Cutting a C₁₂H₁₂ hydrocarbon with one square into fragments: lower bounds in the Hubbard model

The molecule is C₁₂H₁₂, with the SMILES C=CC(=C)C=C(C=C)C1=CC=C1. Its 12 carbons, numbered in that order, have one π orbital each, and the 12 bonds are 1–2–3–4, 5–6–7–8, 9–10–11–12, 3–5, 6–9 and 9–12. The Hamiltonian is H = −t Σ hᵢⱼ + U Σ nᵢ↑nᵢ↓, where hᵢⱼ = Σσ (c†ᵢσ cⱼσ + h.c.) hops along a bond. Here t = 1 and U = 3, so energies are in units of t.

We bound E₀, the lowest energy of this finite lattice model with 12 π electrons, using interacting pieces of at most six atoms.

Bounds are rounded outwards (lower ones down, upper ones up), unless marked “about”. Gaps and percentages come from the printed numbers.

From above, the best determinant found, which breaks spin symmetry with |n↑ − n↓| up to 0.81, gives −6.781 and a Lanczos vector of spin 0 over 853,776 determinants gives E₀ ≤ −7.860, with a hopping energy of −12.1. For a lower bound, put xᵢ = nᵢ − 1 and qᵢ = xᵢ²/2. Since Σxᵢ = 0, the on-site terms equal 3Σqᵢ. If H is cut into pieces, E₀ is at least the sum of their lowest eigenvalues, each taken over all electron numbers N and spins S (Anderson's bound).

Start with the bonds. Each term is shared equally among those of the 12 pieces that contain it. Like pieces share a row.

piece | how many | N, S | energy ≥
−h₁₂ + 3q₁ + (3/2)q₂ | 2 | 2, 0 | −1.1697
−h₂₃ + (3/2)q₂ + q₃ | 6 | 2, 0 | −1.4704
−h₃₄ + q₃ + 3q₄ | 1 | 2, 0 | −1.2361
−h₆₉ + q₆ + q₉ | 1 | 2, 0 | −1.5616
−h₁₀,₁₁ + (3/2)(q₁₀ + q₁₁) | 2 | 2, 0 | −1.3861

So E₀ ≥ −2×1.1697 − 6×1.4704 − 1.2361 − 1.5616 − 2×1.3861 = −16.7317. The pieces' ground states disagree: ⟨q₂⟩ is 0.127 in {1, 2} but 0.175 in {2, 3} (the symmetry-averaged trial state has 0.126). Moving a little of a term to the piece where it contributes the higher energy raises the sum.

The next table tunes the shares, then adds a free-electron piece that spans the whole graph (its minimum is −Σ|one-electron levels|), and then lets overlapping pieces trade terms Sᵢ·Sⱼ, xᵢxⱼ and longer hops that cancel in the sum. A piece that lies inside a larger one is dropped. A linking piece is a bond that those rings miss, with its neighbours if that makes at most six.

pieces | how many | atoms in each | equal | tuned | free piece | trades | gap/hopping energy | seconds
bonds | 12 | 2 | −16.732 | −16.633 | −11.639 | −11.639 | 31% | 1.1
stars (an atom and its neighbours) | 9 | 3–4 | −10.440 | −9.323 | −9.088 | −9.009 | 9.5% | 2.1
connected triples | 15 | 3 | −11.474 | −10.383 | −9.717 | −9.672 | 15% | 3.1
squares with linking pieces | 6 | 4–6 | −9.515 | −8.391 | −8.391 | −8.205 | 2.9% | 11
connected sets of four | 18 | 4 | −11.183 | −8.591 | −8.591 | −8.348 | 4.0% | 9.9
bonds with all their neighbours | 6 | 5–6 | −9.543 | −8.235 | −8.235 | −8.119 | 2.1% | 10

For the bonds with all their neighbours, the three steps remove 78%, 0% and 7% of the equal shares' gap. Without the free piece, the tuned bonds do worse than simply dropping U, which gives about −14.05.

Here is a whole certificate on the bonds with all their neighbours, with the shares from the column “tuned” rounded. One piece is left with no terms. A piece's slack is its mean in the trial state less its bound.

piece | copies | N, S | energy ≥ | slack
−h₁₂ − 0.8h₂₃ − 0.4h₃₄ − 0.3h₃₅ + 3(q₁ + q₂) + 1.5q₃ + 1.3q₄ − 0.1q₅ | 1 | 5, 1/2 | −1.852 | 0.040
−0.2(h₂₃ + h₅₆) − 0.6(h₃₄ + h₃₅) + 1.6q₃ + 1.7q₄ + 1.8q₅ | 1 | 5, 1/2 | −1.121 | 0.090
−0.1h₃₅ − 0.4h₅₆ − 0.2h₆₇ − 0.3h₆₉ − 0.1q₃ + 0.9q₅ + 1.3q₆ + 0.1(q₇ + q₉) | 1 | 5, 1/2 | −0.762 | 0.121
−0.4h₅₆ − 0.8h₆₇ − 0.3h₆₉ − h₇₈ + 0.4q₅ + 1.9q₆ + 2.9q₇ + 3q₈ − 0.1q₉ | 1 | 4, 0 or 6, 0 | −1.899 | 0.100
−0.4h₆₉ − (h₉,₁₀ + h₉,₁₂ + h₁₀,₁₁ + h₁₁,₁₂) − 0.2q₆ + 3(q₉ + q₁₀ + q₁₁ + q₁₂) | 1 | 5, 1/2 | −2.632 | 0.055

So E₀ ≥ −1.852 − 1.121 − 0.762 − 1.899 − 2.632 = −8.266. The slacks add up to 0.406, which is this certificate's gap, and 30% of that lies in the piece on {3, 5, 6, 7, 9}. The best entry in the table of all the cuts gives −8.119 ≤ E₀ ≤ −7.860.